Extinction rate of two strains with mutation

Each site of an infinite chain is empty (0) or holds a particle (of strain A or B). Strings of adjacent sites change as follows:
A → 0 at rate 1
B → 0 at rate 2
A → B at rate 0.5
B → A at rate 0.25
A0 → AA and 0A → AA at rate 0.5 each
B0 → BB and 0B → BB at rate 0.25 each
Bound the gap α above the empty state: the supremum of the rates at which the mean particle number decays exponentially from every finite start.

Bounds are rounded outwards (lower ones down, upper ones up). Percentages come from the printed bounds.

Let [w] count the occurrences of a pattern w, with * for any site, and let a prime denote the expected rate of change. Empty sites can be eliminated, as in [A0] = [A] − [AA] − [AB]. Then
[A]′ = −0.5[A] + 0.25[B] − [AA] − 0.5[AB] − 0.5[BA]
[B]′ = 0.5[A] − 1.75[B] − 0.25[AB] − 0.25[BA] − 0.5[BB]
[AA]′ = [A] − 4[AA] − 0.25[AB] − 0.25[BA] + [A*A] − [AAA] − [ABA]
[AB]′ = 0.5[AA] − 3.75[AB] + 0.25[BB] + 0.75[A*B] − 0.75[AAB] − 0.75[ABB]
[BA]′ = 0.5[AA] − 3.75[BA] + 0.25[BB] + 0.75[B*A] − 0.75[BAA] − 0.75[BBA]
[BB]′ = 0.5[B] + 0.25[AB] + 0.25[BA] − 5[BB] + 0.5[B*B] − 0.5[BAB] − 0.5[BBB]

Lower bounds. These equations need not close. It is enough to find a combination F, at least a multiple of the particle number, with F′ ≤ −γF in every finite configuration; then α ≥ γ.
- F = 5[A] + [B] has F′ = −2[A] − 0.5[B] − 5[AA] − 2.75[AB] − 2.75[BA] − 0.5[BB]. On the configurations A, B, AA, AB, BA, BB, −F′/F is 0.40, 0.50, 0.90, 0.88, 0.88, 0.75. In general −F′ − 0.4F = 0.1[B] + 5[AA] + 2.75[AB] + 2.75[BA] + 0.5[BB] ≥ 0, so α ≥ 0.4.
- F = 20[A] + 5[B] − 7[AA] − 3[AB] − 3[BA] − [BB] = 13[A] + 4[B] + 3[0A] + [0B] + 4[A0] + 2[AB] has F′ = −14.5[A] − 4.25[B] + 5[AA] + 1.5[AB] + 1.5[BA] + [BB] − 7[A*A] − 2.25[A*B] + 7[AAA] + 2.25[AAB] + 7[ABA] + 2.25[ABB] − 2.25[B*A] − 0.5[B*B] + 2.25[BAA] + 0.5[BAB] + 2.25[BBA] + 0.5[BBB]. On the configurations A, B, AA, AB, BA, BB, −F′/F is 0.73, 0.85, 0.73, 0.78, 0.78, 0.83. In general −F′ − 0.72F = 0.1[A] + 0.37[B] + 0.28[0B] + 0.04[AA] + 0.94[AB] + 0.66[BA] + 7[A0A] + 2.25[A0B] + 2.25[B0A] + 0.5[B0B] ≥ 0, so α ≥ 0.72.

Upper bounds. Ending the process once its particles span more than 2 sites only speeds the decay. The shapes A, B, AA, AB, BA, BB then have the generator G = [[−2.5,0.5,1,0,0,0], [0.25,−2.75,0,0,0,0.5], [2,0,−4,0.5,0.5,0], [2,1,0.25,−4.5,0,0.5], [2,1,0.25,0,−4.5,0.5], [0,4,0,0.25,0.25,−5]]. The vector f = (42, 14, 44, 37, 37, 20) has −Gf = (54, 18, 55, 47.5, 47.5, 25.5) ≤ 1.29f, so α ≤ 1.29. Widths 1, 2, 3, 5, 7 with f optimized give 2.25, 1.28, 0.969, 0.798, 0.7655 (the last in 2 s).

An F with F′ ≥ −γF likewise gives α ≤ γ. Linear programs over the patterns up to each length, verified in integers, give:
length | α ≥ | α ≤ | seconds
1 | 0.406 | 1.36 | 0.2
2 | 0.743 | 0.927 | 0.2
3 | 0.7561 | 0.822 | 0.3
4 | 0.7577 | 0.784 | 0.9
5 | 0.7580 | 0.769 | 11

So 0.7580 ≤ α ≤ 0.7655, a width of 0.98% of the upper bound. Counts of single sites reach 53% of the upper bound.